FH₄¹²⁺ as a bow tie: a two-sided bound from Temple's inequality, with the next level bounded by Sturmians

An electron moves around these fixed nuclei, with positions (x, y, z) in bohr:
  1: charge 9 at (0, 0, 0)
  2: charge 1 at (0.435, 0.2, 0)
  3: charge 1 at (0.435, −0.2, 0)
  4: charge 1 at (−0.435, 0.2, 0)
  5: charge 1 at (−0.435, −0.2, 0)
E is the ground-state energy. In atomic units, without the constant repulsion between the nuclei, H = −∇²/2 + V, where V is the sum over the nuclei of −(charge)/(distance from the nucleus). Write Δ for ∇².
A variational calculation with many Gaussians gives E ≈ −48.856 (computed). It guides the search, but the proof does not rely on it. The task is to bound E from both sides, without a basis set. Proved bounds are rounded outwards at each step, and the window comes from the printed bounds.

Let E₁ be the next level among states that are even in x, y and z, as the lowest one is. On these states (H − E)(H − E₁) ≥ 0, as no level lies between. For a trial state with mean ⟨H⟩ < E₁ and variance σ² = ⟨H²⟩ − ⟨H⟩², that gives
  ⟨H⟩ − σ²/(E₁ − ⟨H⟩) ≤ E ≤ ⟨H⟩ (Temple's inequality).
E₁ may be replaced by a proved lower bound that is still above ⟨H⟩, but not by a variational estimate, which is too high. So first bound E₁ from below.

Let T = (k² − ∇²)/2. By the Birman–Schwinger principle, H has as many levels below −k²/2 as −kT⁻¹V has eigenvalues above k. For one nucleus of charge Z, that operator's eigenvalues are Z/n, and its eigenfunctions are the Sturmians of shell n, which are hydrogen-like orbitals that all have the exponent k. Keep the shells n ≤ N on each nucleus, and raise its other eigenvalues to Z/(N + 1). In the inner product ⟨f|T|g⟩, that gives
  −kT⁻¹V ≤ C + F,
where the number C is the sum of Z/(N + 1) over the nuclei, and F is the sum of Z(1/n − 1/(N + 1)) times the projection on each shell that is kept. F has finite rank, so its eigenvalues are those of a small matrix of the Sturmians' overlaps. These are polynomials times exponentials, such as (1 + kR) exp(−kR) for two 1s Sturmians a distance R apart. If C plus F's second largest eigenvalue on these states is at most k, then E₁ ≥ −k²/2. Each step tries one more shell on each group of nuclei, up to N = 3, and keeps the best if it gains enough. Here are the smallest such k, rounded up, as shells are added, where N is listed for the groups of nuclei {1} and {2, 3, 4, 5}:
  N | size of the matrix | C | k | F's two largest eigenvalues | −k²/2, rounded down
  1, 1 | 2 | 6.500 | 7.08 | 4.550, 0.575 | −26
  2, 1 | 3 | 5.000 | 6.71 | 6.064, 1.702 | −23
  1, 2 | 5 | 5.833 | 6.64 | 4.749, 0.799 | −23 (kept)
  2, 2 | 6 | 4.333 | 6.25 | 6.302, 1.913 | −20 (kept)
  1, 3 | 11 | 5.500 | 6.43 | 4.986, 0.930 | −21
One more step, not shown, raises the bound by less than 5% of its distance from the computed E, so it is not kept. At k = 6.25, the condition was verified in interval arithmetic, which proves E₁ ≥ −20.

Terms that are alike share a coefficient, and are written as sums:
  Σ is over all the nuclei
  Σ_A is over nucleus 1
  Σ_B is over nuclei 2, 3, 4 and 5
  Σ_K is over the pairs (2, 3) and (4, 5), 0.40 apart
  Σ_L is over the pairs (1, 2), (1, 3), (1, 4) and (1, 5), 0.48 apart
Inside a sum, a is the electron's distance from the first nucleus and b from the second. So |∇a| = 1 and Δa = 2/a, and c = ∇a·∇b is the cosine of the angle between the directions to the two nuclei. Also r² = x² + y² + z².

Now take ψ = P, with P a combination of Slater-like functions, so that Hψ = VP − ΔP/2. The variance is the mean square of Hψ/ψ − ⟨H⟩, the deviation of the local energy. The tables of regions show where that is large, but do not steer the search. Each round scans a fixed list of functions, with exponents and constants sized from the variational calculation, skipping any that are nearly combinations of those in use. Of the candidates that do not raise ⟨H⟩ too far, it keeps the one that gives the least σ². The others shown are sampled afterwards, favouring a low σ² or ⟨H⟩ but leaving out near-ties with the one kept. These rounds are only computed, and the last state is then treated rigorously.

Using the computed E, draw an exponent at random near 0.9√(−2E), and round it. Start with equal orbitals on all the nuclei, P = Σ(exp(−9.4a)).
Then ⟨H⟩ ≈ −13.0 and σ² ≈ 4300. As ⟨H⟩ is above −20, this gives no lower bound yet.

Round 1. The variance comes from these regions:
  region | probability | share of σ² | mean deviation there
  within 0.1 of nucleus 1 | 5% | 2% | −43
  within 0.1 of nucleus 2, 3, 4 or 5 | 19% | 85% | 90
  in between | 68% | 11% | −17
  over 0.3 from every nucleus | 8% | 2% | −32
Some of the candidates have these Laplacians:
  f = y² exp(−9.4√(0.02 + r²))/(0.02 + r²), Δf = (2/(0.02 + r²) − 65.8y²/((0.02 + r²)√(0.02 + r²)) − 14y²/(0.02 + r²)² + 88.36r²y²/(0.02 + r²)² + 47r²y²/((0.02 + r²)²√(0.02 + r²)) + 8r²y²/(0.02 + r²)³) exp(−9.4√(0.02 + r²)).
  f = Σ_L(exp(−7.52a − 1.88b)), Δf = Σ_L((−15.04/a − 3.76/b + 3.5344(17 + 8c)) exp(−7.52a − 1.88b)).
  f = Σ_A(exp(−9.4a)), Δf = Σ_A((88.36 − 18.8/a) exp(−9.4a)).
  f = Σ_L(b exp(−9.4a)), Δf = Σ_L((2/b − 18.8b/a + 88.36b − 18.8c) exp(−9.4a)).
  f = Σ_B(exp(−9.4a)), Δf = Σ_B((88.36 − 18.8/a) exp(−9.4a)).
  f = exp(−9.4√(0.02 + r²)), Δf = (88.36r²/(0.02 + r²) + 9.4r²/((0.02 + r²)√(0.02 + r²)) − 28.2/√(0.02 + r²)) exp(−9.4√(0.02 + r²)).
With the coefficients that minimize σ² for each of the 90 candidates, the results include:
  function | its coefficient | ⟨H⟩ | σ²
  y² exp(−9.4√(0.02 + r²))/(0.02 + r²) | 13 | −18.62 | 3450
  Σ_L(exp(−7.52a − 1.88b)) | 150 | −48.07 | 120
  Σ_A(exp(−9.4a)) | 340 | −48.78 | 14.3
  Σ_L(b exp(−9.4a)) | 170 | −48.77 | 12.5
  Σ_B(exp(−9.4a)) | −1.0 | −48.78 | 14.3
  Σ_K(exp(−9.4b)/(0.5 + a) + exp(−9.4a)/(0.5 + b)) | −0.87 | −44.54 | 468
  exp(−9.4√(0.02 + r²)) | 25 | −45.24 | 1150
Keep Σ_L(b exp(−9.4a)). Rounded, P = Σ(exp(−9.4a)) + 200 Σ_L(b exp(−9.4a)).
Then ⟨H⟩ ≈ −48.77 and σ² ≈ 13. Temple's correction is about 13/29 ≈ 0.45.

Round 2. The variance comes from these regions:
  region | probability | share of σ² | mean deviation there
  within 0.1 of nucleus 1 | 27% | 57% | 1
  over 0.3 from every nucleus | 7% | 13% | 4.6
  elsewhere | 66% | 30% | −0.9
Some of the candidates have these Laplacians:
  f = Σ_L((a + b)² exp(−4.7a − 4.7b)), Δf = Σ_L((4(a + b)/a − 9.4(a + b)²/a + 4(a + b)/b − 9.4(a + b)²/b + 4(1 + c) − 37.6(1 + c)(a + b) + 44.18(1 + c)(a + b)²) exp(−4.7a − 4.7b)).
  f = Σ_B(a exp(−15a)), Δf = Σ_B((2/a − 60 + 225a) exp(−15a)).
  f = Σ_K(exp(−7.52a − 1.88b) + exp(−1.88a − 7.52b)), Δf = Σ_K((−15.04/a − 3.76/b + 3.5344(17 + 8c)) exp(−7.52a − 1.88b) + (−3.76/a − 15.04/b + 3.5344(17 + 8c)) exp(−1.88a − 7.52b)).
  f = Σ_L(exp(−9.4a − 4.7b)), Δf = Σ_L((−18.8/a − 9.4/b + 22.09(5 + 4c)) exp(−9.4a − 4.7b)).
  f = Σ_B(exp(−15a)), Δf = Σ_B((225 − 30/a) exp(−15a)).
With the coefficients that minimize σ² for each of the 88 candidates, the results include:
  function | its coefficient | ⟨H⟩ | σ²
  Σ_L((a + b)² exp(−4.7a − 4.7b)) | 18 | −48.733 | 12.0
  Σ_B(a exp(−15a)) | no gain (meaning under about 1%)
  Σ_K(exp(−7.52a − 1.88b) + exp(−1.88a − 7.52b)) | −4.6 | −48.767 | 12.4
  Σ_L(exp(−7.52a − 1.88b)) | 61 | −48.775 | 3.98
  Σ_L(exp(−9.4a − 4.7b)) | 610 | −48.835 | 8.49
  Σ_B(exp(−15a)) | no gain
  exp(−9.4√(0.02 + r²)) | 44 | −48.770 | 5.09
Keep Σ_L(exp(−7.52a − 1.88b)). Rounded, P = Σ(exp(−9.4a)) + 240 Σ_L(b exp(−9.4a)) + 60 Σ_L(exp(−7.52a − 1.88b)).
Then ⟨H⟩ ≈ −48.77 and σ² ≈ 4.0. Temple's correction is about 4.0/29 ≈ 0.14.
One more round finds a smaller σ², but it is below the search's preset floor on σ², so that state is not kept, and the search stops.

For the last state kept, integration with interval arithmetic on boxes, with separate bounds at the nuclei and far away, gives −48.786 ≤ ⟨H⟩ ≤ −48.764 and σ² ≤ 4.03. Temple's correction is at most 4.03/28.7 ≤ 0.141, which proves −48.927 ≤ E ≤ −48.764, a window of 0.16.